Is there a gap in a qutrit chain with the moves 11 ↔ 20 and 12 ↔ 21?

Each site of an infinite chain has the states |0⟩, |1⟩, |2⟩, and H = Σhᵢ, where hᵢ acts on 2 consecutive sites as P₁ + P₂ + P₃, with orthogonal projectors on
P₁: 2|11⟩ − 3|20⟩
P₂: 3|12⟩ − 2|21⟩
P₃: the span of |01⟩, |22⟩
Bound Δ, the infimum of the positive spectrum over all finite defects and domain walls between zero-energy states.

All bounds are rounded outwards (lower ones down, upper ones up). The percentage width comes from the printed bounds, as does the percentage after “at least”, which is rounded down.

The moves conserve the count N(1) + 2N(2). Up to period 3, the repeating pattern on which no term acts is 0.

Upper bounds. H maps a finite defect in such patterns only to other shapes and positions of it, and any positive level among these is at least Δ. A search of hundreds of defects for low levels gave these examples:
- …000 102 000… and …000 1011 000… form a closed class, which stays in place. On it 13H = [[22,−6], [−6,30]]. Here the lowest level is (26 − 2√13)/13 ≤ 1.446.
- …000 2 000… and …000 11 000… form a closed class, which stays in place. On it 13H = [[9,−6], [−6,17]]. Here the lowest level is (13 − 2√13)/13 ≤ 0.4453.
- …000 12 000…, …000 21 000…, …000 111 000… and …000 201 000… form a closed class, which stays in place. On it 13H = [[31,−6,−6,0], [−6,4,0,0], [−6,0,21,−6], [0,0,−6,22]]. Here the lowest level is at most 0.201975, a root of 2197x⁴ − 13182x³ + 25779x² − 17758x + 2640.

On 3 sites, h₁+h₂ splits the strings on which it acts into connected classes:
001 (and 3 more with this spectrum): 1
011 020: [[17,−6], [−6,9]]/13, characteristic polynomial 13x² − 26x + 9, eigenvalues (13 − 2√13)/13, (13 + 2√13)/13
012 021: [[22,−6], [−6,4]]/13, characteristic polynomial 13x² − 26x + 4, eigenvalues (13 − 3√13)/13, (13 + 3√13)/13
110 200: [[4,−6], [−6,9]]/13, eigenvalues 0, 1
111 120 201 210: [[8,−6,−6,0], [−6,18,0,−6], [−6,0,22,0], [0,−6,0,4]]/13, characteristic polynomial 2197x⁴ − 8788x³ + 10400x² − 3224x + 144, eigenvalues 0.0535, 0.391, 1.61, 1.95
112 121 202 211 220: [[13,−6,−6,0,0], [−6,13,0,−6,0], [−6,0,9,0,0], [0,−6,0,8,−6], [0,0,0,−6,22]]/13, eigenvalues 0.0856, 0.386, 1, 1.61, …
122 212 221: [[22,−6,0], [−6,13,−6], [0,−6,17]]/13, eigenvalues 7/13, 19/13, 2
222: 2

A short certificate, checked exactly, is M = 0.15{h₁,h₂} + 0.55{h₂,h₃} + 0.3{h₃,h₄} + 0.45{h₁,h₃} + 0.55{h₂,h₄} + {h₁,h₄} + ΣᵢΣ_P aᵢ(P) Pᵢ ≥ 0, where h = ΣP:
projector | a₁, a₂, a₃, a₄ | 1 − Σa
P₁ | 0.1, 0.35, 0.3, 0.11 | 0.14
P₂ | 0.05, 0.23, 0.39, 0.19 | 0.14
P₃ | 0.12, 0.39, 0.34, 0.01 | 0.14
The anticommutators have total weight 1 at each distance up to 3, as in H², and farther terms commute and have products ≥ 0. So the translates of M add up to at most H² − 0.14H, and Δ ≥ 0.14.

Lower bounds. Let εₘ be the least nonzero level of m consecutive terms with open ends. Terms more than 1 apart commute, so their products are ≥ 0, and ‖h‖ ≤ 1. Squaring the block and adding its translates, as Knabe did, then gives Δ ≥ (mεₘ − 1)/(m − 1), which no length below makes positive. More flexibly, a semidefinite program makes Σᵢⱼhᵢhⱼ/(m − |i − j|) − γΣhᵢ/m + Y⊗1 − 1⊗Y ≥ 0 on the block, where Y acts on the excited states of m − 1 terms, within each class of strings that they connect. Over all translates Y cancels and only distant products are missing, so H² ≥ γH and Δ ≥ γ.
m | largest matrix | εₘ ≥ | in the class of | unknowns in Y | γ | seconds
2 | 5 | 0.0534 | 111 | 4 | fails (≈ −0.81) | 0.02
3 | 12 | 0.0534 | 1110 | 43 | 0.180 | 0.08
4 | 30 | 0.0534 | 11100 | 250 | 0.201974 | 0.2
5 | 76 | 0.0534 | 111000 | – | not run | 0.06
6 | 196 | 0.0534 | 1110000 | – | not run | 0.2

What mattered at m = 4. Each version of that inequality is limited by a worst block state (uncertified), whose products at distance 0, 1, … add up to about the best γ, in units of its energy. With Y = 0 it has 50, 50, ≈0, ≈0% of its energy on successive terms (averaged over degenerate states), whereas Y forces equal shares.
version | % of its energy in the leading parts of h | products by distance | γ
Y = 0 | P₁: 59, P₃: 31, P₂: 10 | 1.000, −1.262, ≈0, ≈0 | none
no products beyond distance 1 | P₂: 49, P₃: 32, P₁: 19 | 1.000, −1.089 | none
full | P₂: 62, P₃: 28, P₁: 10 | 1.000, −0.993, 0.195, ≈0 | 0.201974

So 0.201974 ≤ Δ ≤ 0.201975, a width of under 0.001% of the upper bound. The level ε₆ ≤ 0.0535, with 50, 50, ≈0, ≈0, ≈0, ≈0% of its energy on successive terms (averaged over its degenerate states), lies at least 73% below Δ: the ends put it inside the bulk gap.